H₄³⁺ as an even chain, lowest δ state: a lower bound from the local energy of a combination of Slater functions

An electron moves around these fixed nuclei, with positions (x, y, z) in bohr:
  1: charge 1 at (0, 0, −6)
  2: charge 1 at (0, 0, −2)
  3: charge 1 at (0, 0, 2)
  4: charge 1 at (0, 0, 6)
E is the lowest level that is odd in x and y. In atomic units, without the constant repulsion between the nuclei, H = −∇²/2 + V, where V is the sum over the nuclei of −(charge)/(distance from the nucleus). The lowest such state is χ = xy times a positive function, as it has no nodes beyond those that its symmetry forces. Since ∇²χ = 0, ∇²(χf) = χΔf, where Δf = ∇²f + 2∇χ·∇f/χ.
A variational calculation with many Gaussians gives E ≈ −0.4647 (computed). The task is to prove a lower bound without a basis set.

Terms that are alike share a coefficient, and are written as sums:
  Σ is over all the nuclei
  Σ_A is over nuclei 1 and 4
  Σ_B is over nuclei 2 and 3
  Σ_K is over the pairs (1, 2) and (4, 3), 4.0 apart
  Σ_L is over the pair (2, 3), 4.0 apart
Inside a sum, a is the electron's distance from the first nucleus and b from the second. So |∇a| = 1 and Δa = 6/a, and c = ∇a·∇b is the cosine of the angle between the directions to the two nuclei. Also r² = x² + y² + z².

For a positive function P, which may have cusps but no kink across a surface, the local energy of φ = χP is
  W = Hφ/φ = V − ΔP/(2P).
For any state ψ of this symmetry, integration by parts gives ⟨ψ|H − W|ψ⟩ = ∫|∇ψ − ψ∇φ/φ|²/2 ≥ 0, so E ≥ inf W (Barta's inequality). If P is a linear combination of fixed functions, W ≥ a given bound is one linear constraint on the coefficients for each point, so the best bound comes from linear programs, and needs no integrals. Only a few constraints are active. Adding a multiple of f to P changes W at the rate ((V − W)f − Δf/2)/P. The sum of these rates, weighted by the active constraints' Lagrange multipliers, is the rate at which the best bound starts to change, so it gives the coefficient's sign. The exception is an f that outgrows P far away, as a negative coefficient would then make P negative. Limits are for ε → 0⁺. Where W diverges, the constraint is that its leading coefficient is not negative, and the rates are those of that coefficient. The rates use the printed coefficients. Multipliers and optimized values are only computed. The multipliers add up to 1, apart from those where W diverges, and negligible ones are left out. “Proved” means that P > 0 and W ≥ the bound were verified for all configurations by interval arithmetic on boxes, with 1/r as a coordinate far away, and with each pole bounded through its coefficient. Proved bounds are rounded down, and the gaps and their percentages come from the bounds and E as printed.

Far away, W tends to −k²/2 if P falls off as exp(−kr), so the bound can only approach E if k ≤ √(−2E) ≈ 0.964. Start with equal orbitals on all the nuclei, P = Σ(exp(−0.82a)). At a nucleus, W has a pole with coefficient 2.46/P minus the charge. For one nucleus of each kind:
  nucleus 1: P ≈ 1.039, coefficient 1.368
  nucleus 2: P ≈ 1.077, coefficient 1.284
No pole is negative, and E ≥ −0.532 is proved, which leaves a gap of 0.067 to the computed E. W is lowest at (3.6, 0, 0), 4.1 from nuclei 2 and 3, which is constraint (1).

Each new term comes from a scan of simple ones, with exponents and constants sized from the variational calculation. Every candidate in turn is added, with all the coefficients roughly optimized, and is set aside if that fails or makes them very large. One of the rest is picked by how close its bound comes to the computed E, with a penalty for a long formula. The other candidates shown are sampled afterwards, favouring those that gain, but leaving out any that beat it or nearly tie. Pairs of the candidates shown are tried too, though some may be skipped. A pair is kept only if it looks clearly better than those tried that include the term picked and have no tiny coefficient. The search also tries dropping a term that it added earlier. These tries are reported only when they are adopted.

Round 1. About 70 candidates are tried for a term βf, including these:
  f = Σ_L(exp(−0.164a − 0.656b) + exp(−0.656a − 0.164b)), Δf = Σ_L((−0.984/a − 3.936/b + 0.026896(17 + 8c)) exp(−0.164a − 0.656b) + (−3.936/a − 0.984/b + 0.026896(17 + 8c)) exp(−0.656a − 0.164b)).
  f = Σ_K((a − b) exp(−0.82a)), Δf = Σ_K((6/a − 4.92(a − b)/a − 6/b + 1.64(c − 1) + 0.6724(a − b)) exp(−0.82a)).
  f = Σ_B(a² exp(−3a)), Δf = Σ_B((14 − 30a + 9a²) exp(−3a)).
  f = Σ_L(b² exp(−0.82a) + a² exp(−0.82b)), Δf = Σ_L((14 − 4.92b²/a + 0.6724b² − 3.28bc) exp(−0.82a) + (14 − 4.92a²/b + 0.6724a² − 3.28ac) exp(−0.82b)). It outgrows P far away, so β ≥ 0.
  f = Σ_L(exp(−0.41a − 0.41b)), Δf = Σ_L((−2.46/a − 2.46/b + 0.3362(1 + c)) exp(−0.41a − 0.41b)).
  f = Σ_L((a − b) exp(−0.82a) + (b − a) exp(−0.82b)), Δf = Σ_L((6/a − 4.92(a − b)/a − 6/b + 1.64(c − 1) + 0.6724(a − b)) exp(−0.82a) + (−6/a + 6/b − 4.92(b − a)/b + 1.64(c − 1) + 0.6724(b − a)) exp(−0.82b)).
  f = Σ_K(a exp(−0.82b)), Δf = Σ_K((6/a − 4.92a/b + 0.6724a − 1.64c) exp(−0.82b)). It outgrows P far away, so β ≥ 0.
With all the coefficients optimized again:
  f | rate at (1) | best β | bound
  Σ_L(exp(−0.164a − 0.656b) + exp(−0.656a − 0.164b)) | 0.066 | 1.8 | −0.495
  Σ_K((a − b) exp(−0.82a)) | −0.020 | −0.17 | −0.528
  Σ_B(a² exp(−3a)) | −0.0030 | −2.3 | −0.527
  Σ_L(b² exp(−0.82a) + a² exp(−0.82b)) | −2.8 | no gain (meaning under about 1% of what is left to gain)
  Σ_L(exp(−0.41a − 0.41b)) | 0.046 | 1.5 | −0.498
  Σ_L((a − b) exp(−0.82a) + (b − a) exp(−0.82b)) | 0.35 | 0.094 | −0.506
  Σ_K(a exp(−0.82b)) | 0.39 | 0.10 | −0.507
Keep Σ_L(exp(−0.164a − 0.656b) + exp(−0.656a − 0.164b)), so that P = Σ(exp(−0.82a)) + β Σ_L(exp(−0.164a − 0.656b) + exp(−0.656a − 0.164b)).
With β = 1.8, E ≥ −0.496 is proved, which leaves a gap of 0.031.
At the optimum, the active constraints are:
  (1) (3.9, 0, 3.7), 4.3 from nucleus 3: multiplier 0.63
  (2) (4.9, 0, 0), 5.3 from nuclei 2 and 3: multiplier 0.37

Round 2. About 70 candidates are tried for a term γf, including these:
  f = Σ_A(a exp(−0.82a)), Δf = Σ_A((6/a − 6.56 + 0.6724a) exp(−0.82a)). It outgrows P far away, so γ ≥ 0.
  f = Σ_L((a + b)² exp(−0.41a − 0.41b)), Δf = Σ_L((12(a + b)/a − 2.46(a + b)²/a + 12(a + b)/b − 2.46(a + b)²/b + 4(1 + c) − 3.28(1 + c)(a + b) + 0.3362(1 + c)(a + b)²) exp(−0.41a − 0.41b)). It outgrows P far away, so γ ≥ 0.
  f = Σ_L(exp(−0.41a − 0.82b) + exp(−0.82a − 0.41b)), Δf = Σ_L((−2.46/a − 4.92/b + 0.1681(5 + 4c)) exp(−0.41a − 0.82b) + (−4.92/a − 2.46/b + 0.1681(5 + 4c)) exp(−0.82a − 0.41b)).
  f = Σ_K(exp(−0.41a − 0.41b)), Δf = Σ_K((−2.46/a − 2.46/b + 0.3362(1 + c)) exp(−0.41a − 0.41b)).
  f = Σ_K((b − a) exp(−0.82b)), Δf = Σ_K((−6/a + 6/b − 4.92(b − a)/b + 1.64(c − 1) + 0.6724(b − a)) exp(−0.82b)).
With all the coefficients optimized again:
  f | rates at (1), (2) | weighted sum | best γ | bound
  Σ_A(a exp(−0.82a)) | 0.039, −0.037 | 0.011 | no gain
  Σ_L((a + b)² exp(−0.41a − 0.41b)) | −0.086, 1.1 | 0.35 | 0.0033 | −0.495
  Σ_L(exp(−0.41a − 0.82b) + exp(−0.82a − 0.41b)) | −0.0041, −0.0040 | −0.0041 | −1.3 | −0.490
  Σ_K(exp(−0.41a − 0.41b)) | 0.023, −0.0081 | 0.011 | 49 | −0.486
  Σ_K((b − a) exp(−0.82b)) | 0.10, −0.017 | 0.057 | 0.67 | −0.483
Keep Σ_K((b − a) exp(−0.82b)), so that P = Σ(exp(−0.82a)) + β Σ_L(exp(−0.164a − 0.656b) + exp(−0.656a − 0.164b)) + γ Σ_K((b − a) exp(−0.82b)).
With γ = 0.67 and β = 9.6, E ≥ −0.4838 is proved, which leaves a gap of 0.019.
At the optimum, the active constraints are:
  (1) (5.1, 0, 0), 5.5 from nuclei 2 and 3: multiplier 0.74
  (2) (3.7, 0, 4.4), 4.0 from nucleus 4: multiplier 0.26
  (3) (ε, 0, 2), on nucleus 3: the coefficient of 1/ε in W, multiplier 0.0055

Round 3. About 70 candidates are tried for a term δf, including these:
  f = Σ_L((a² − b²) exp(−3a) + (b² − a²) exp(−3b)), Δf = Σ_L((−30a + 18b²/a + 9a² − 9b² + 12bc) exp(−3a) + (18a²/b − 30b − 9a² + 12ac + 9b²) exp(−3b)).
  f = Σ_L((a² − b²) exp(−1.5a) + (b² − a²) exp(−1.5b)), Δf = Σ_L((−15a + 9b²/a + 2.25a² − 2.25b² + 6bc) exp(−1.5a) + (9a²/b − 15b − 2.25a² + 6ac + 2.25b²) exp(−1.5b)).
  f = Σ_B(a exp(−1.5a)), Δf = Σ_B((6/a − 12 + 2.25a) exp(−1.5a)).
  f = Σ_L((a + b) exp(−0.41a − 0.41b)), Δf = Σ_L((6/a − 2.46(a + b)/a + 6/b − 2.46(a + b)/b − 1.64(1 + c) + 0.3362(1 + c)(a + b)) exp(−0.41a − 0.41b)). It outgrows P far away, so δ ≥ 0.
With all the coefficients optimized again:
  f | rates at (1), (2), (3) | weighted sum | best δ | bound
  Σ_L((a² − b²) exp(−3a) + (b² − a²) exp(−3b)) | 0.0000062, 0.00056, −32 | −0.18 | −1.1 | −0.4802
  Σ_L((a² − b²) exp(−1.5a) + (b² − a²) exp(−1.5b)) | 0.012, 0.024, −14 | −0.062 | −0.12 | −0.4815
  Σ_B(a exp(−1.5a)) | −0.0038, −0.0033, −0.76 | −0.0079 | −2.3 | −0.4749
  Σ_L((a + b) exp(−0.41a − 0.41b)) | 0.031, −0.018, −0.10 | 0.018 | 0.23 | −0.4798
Keep Σ_B(a exp(−1.5a)), so that P = Σ(exp(−0.82a)) + β Σ_L(exp(−0.164a − 0.656b) + exp(−0.656a − 0.164b)) + γ Σ_K((b − a) exp(−0.82b)) + δ Σ_B(a exp(−1.5a)).
With δ = −2.3, γ = 0.8 and β = 10.8, E ≥ −0.4751 is proved, which leaves a gap of 0.010.
At the optimum, the active constraints are:
  (1) (5.5, 0, 0), 5.9 from nuclei 2 and 3: multiplier 0.75
  (2) (3.4, 0, 4.4), 3.8 from nucleus 4: multiplier 0.2
  (3) (1.6, 0, 2.2), 1.6 from nucleus 3: multiplier 0.05

Round 4. So far k = 0.82. Try other values in P = Σ(exp(−ka)) + β Σ_L(exp(−0.8ka − 0.2kb) + exp(−0.2ka − 0.8kb)) + γ Σ_K((b − a) exp(−kb)) + δ Σ_B(a exp(−1.5a)), optimizing the coefficients for each:
  k = 0.69: −0.5044
  k = 0.77: −0.4755
  k = 0.82: −0.4749
  k = 0.83: −0.4762
  k = 0.9: −0.4969
  k = 0.96: set aside (meaning that the optimization failed, or made a coefficient far larger)
So k stays at 0.82.

Round 5. About 70 candidates are tried for a term ηf, including these:
  f = exp(−1.5√(20 + r²)), Δf = (2.25r²/(20 + r²) + 1.5r²/((20 + r²)√(20 + r²)) − 10.5/√(20 + r²)) exp(−1.5√(20 + r²)).
  f = Σ_K((b² − a²) exp(−1.5b)), Δf = Σ_K((9a²/b − 15b − 2.25a² + 6ac + 2.25b²) exp(−1.5b)).
  f = Σ_L(exp(−0.82b)/(5 + a) + exp(−0.82a)/(5 + b)), Δf = Σ_L((−4.92/(a(5 + b)) + 0.6724/(5 + b) − 6/(b(5 + b)²) + 1.64c/(5 + b)² + 2/(5 + b)³) exp(−0.82a) + (−4.92/(b(5 + a)) + 0.6724/(5 + a) − 6/(a(5 + a)²) + 1.64c/(5 + a)² + 2/(5 + a)³) exp(−0.82b)).
  f = Σ_K(b exp(−0.82a)), Δf = Σ_K((6/b − 4.92b/a + 0.6724b − 1.64c) exp(−0.82a)). It outgrows P far away, so η ≥ 0.
  f = Σ_L((a² − b²) exp(−1.5a) + (b² − a²) exp(−1.5b)).
  f = Σ_L((a − b)² exp(−0.41a − 0.41b)), Δf = Σ_L((12(a − b)/a − 2.46(a − b)²/a − 12(a − b)/b − 2.46(a − b)²/b + 4(1 − c) + 0.3362(1 + c)(a − b)²) exp(−0.41a − 0.41b)).
With all the coefficients optimized again:
  f | rates at (1), (2), (3) | weighted sum | best η | bound
  exp(−1.5√(20 + r²)) | −0.000017, −0.000019, −0.000017 | −0.000017 | −250 | −0.4715
  Σ_K((b² − a²) exp(−1.5b)) | 0.021, 0.038, −0.64 | −0.0087 | no gain
  Σ_L(exp(−0.82b)/(5 + a) + exp(−0.82a)/(5 + b)) | −0.00044, −0.00055, 0.0076 | −0.00006 | −5.1 | −0.4747
  Σ_K(b exp(−0.82a)) | −0.010, −0.012, −0.053 | −0.013 | no gain
  Σ_L((a² − b²) exp(−1.5a) + (b² − a²) exp(−1.5b)) | 0.0078, 0.022, −1.0 | −0.040 | −0.12 | −0.4732
  Σ_L((a − b)² exp(−0.41a − 0.41b)) | −0.0237, 0.0170, 0.322 | 0.0017 | no gain
Keep exp(−1.5√(20 + r²)), so that P = Σ(exp(−0.82a)) + β Σ_L(exp(−0.164a − 0.656b) + exp(−0.656a − 0.164b)) + γ Σ_K((b − a) exp(−0.82b)) + δ Σ_B(a exp(−1.5a)) + η exp(−1.5√(20 + r²)).
With η = −250, δ = −2.4, γ = 0.8 and β = 11.05, E ≥ −0.4717 is proved, which leaves a gap of 0.0070.

In all, P = Σ(exp(−0.82a)) + 11.05 Σ_L(exp(−0.164a − 0.656b) + exp(−0.656a − 0.164b)) + 0.8 Σ_K((b − a) exp(−0.82b)) − 2.4 Σ_B(a exp(−1.5a)) − 250 exp(−1.5√(20 + r²))
gives E ≥ −0.4717. The gap is 1.5% of the binding energy, −E.